Torsional levels of 2-chlorophenol

Let φ be the C(also bonded to C and Cl)–C–O–H dihedral angle of 2-chlorophenol (SMILES Oc1ccccc1Cl). In cm⁻¹, on 2π-periodic functions,

H = −F d²/dφ² + V, F = 20.8, V = 1314 − 530 cos φ − 785 cos 2φ − 13 cos 3φ + 14 cos 4φ.

V was fitted to MP2/def2-TZVP energies along a relaxed scan (rms error 1 cm⁻¹), and F to the inverse reduced moment of inertia; the rounded numbers define H. Let E₀ < E₁ < … be the levels whose states are even in φ. Bound the ground level E₀ and the spacings above it, and find what they prove about the shape of 2-chlorophenol. All claims are about this model, not about experiment.

Bounds, including derived ones, the tabulated min U and any figure marked "at least", are rounded outwards (lower ones down, upper ones up). Percentages come from the printed numbers.

Between 0° and 180°, V peaks at 98° (2149.0). The well at 0° has V = 0.00 and V″ = 3563.0, so its harmonic quantum is √(2·20.8·3563.0) = 384.99 and its harmonic ground level 192.50. The well at 180° has V = 1086.00 and V″ = 2269.0, so its harmonic quantum is √(2·20.8·2269.0) = 307.23 and its harmonic ground level 1239.62.

For any S(φ), Barta's inequality with exp S gives E₀ ≥ min U, where U = V − 20.8(S″ + S′²). A cosine series S makes U a polynomial in cos φ, whose minimum is checked by Sturm's theorem.

S = 9.04 cos φ gives U ≈ 464.095 − 341.968 cos φ + 64.905 cos 2φ − 13.000 cos 3φ + 14.000 cos 4φ, with the minimum 187.742 at 13°.

S = 9.636 cos φ − 0.1441 cos 2φ gives a U with the minima 188.3922 at 13° and 188.3995 at 78°.

S = 9.490837 cos φ − 0.0736554 cos 2φ − 0.0150209 cos 3φ gives a U with the minima 188.469091 at 10° and 188.469146 at 31°.

cosines in S | best min U found | distance to the upper bound 188.469930, relative to the zero-point energy 188 | time
1 | 187.74 | 0.39% | 80 ms
2 | 188.392 | 0.041% | 100 ms
3 | 188.46909 | 0.00045% | 200 ms

Excited levels need another argument. Keep cos mφ for m ≤ M. Within the omitted waves H ≥ 20.8m², and only the first 4 of them couple back, so a finite matrix bounds every level from below. That floor passes E₂ only from m ≈ √(1235/20.8) = 7.7. The upper ends are Ritz values, and the results after this table use M = 20. Rows that would repeat the one above are left out.

M | E₀ | E₂ | time
4 | [82, 223] | [636, 1307] | 6 ms
8 | [188.33, 188.64] | [1234.88, 1234.99] | 8 ms
12 | [188.469912, 188.469980] | [1234.967391, 1234.967393] | 10 ms
16 | [188.469929, 188.469930] | [1234.967391, 1234.967392] | 20 ms

In this table Barta's bound with 3 cosines is passed at M = 12. The lowest harmonic level, 192.50, is too high by at least 4.0.

With E₁ in [906.6911, 906.6912], the spacing E₁ − E₀ is 718.22 to 718.23. The same truncation works in the other sector, where the bounds are subtracted before rounding. Among sin mφ, the lowest level is 368.30 to 368.31 above E₀. E₀ is about 1960.5 below the lowest peak, at 98°.

Which levels belong to the well at 180°? A Ritz vector's residual, over the certified distance to the neighbouring levels, bounds the error in any probability (Davis–Kahan), here by 5×10⁻⁷. The weights from 98° to 180°, with its symmetric images, are:

level | energy | weight
E₀ | [188.469929, 188.469930] | ≤ 0.001
E₁ | [906.6911, 906.6912] | ≤ 0.001
E₂ | [1234.967391, 1234.967392] | ≥ 0.999

So E₂ is the first of these levels to lie mostly in that range, and it is below the well's rim, 2149.0. That conformer of 2-chlorophenol is 1046.4 to 1046.5 cm⁻¹ above the ground level. Against the well at 0°, the minima alone would say 1086.00, and the harmonic levels 1047.12.

Gaps and ratios use the printed bounds unless stated. Intermediate decimals and uncertified values are each rounded from full precision.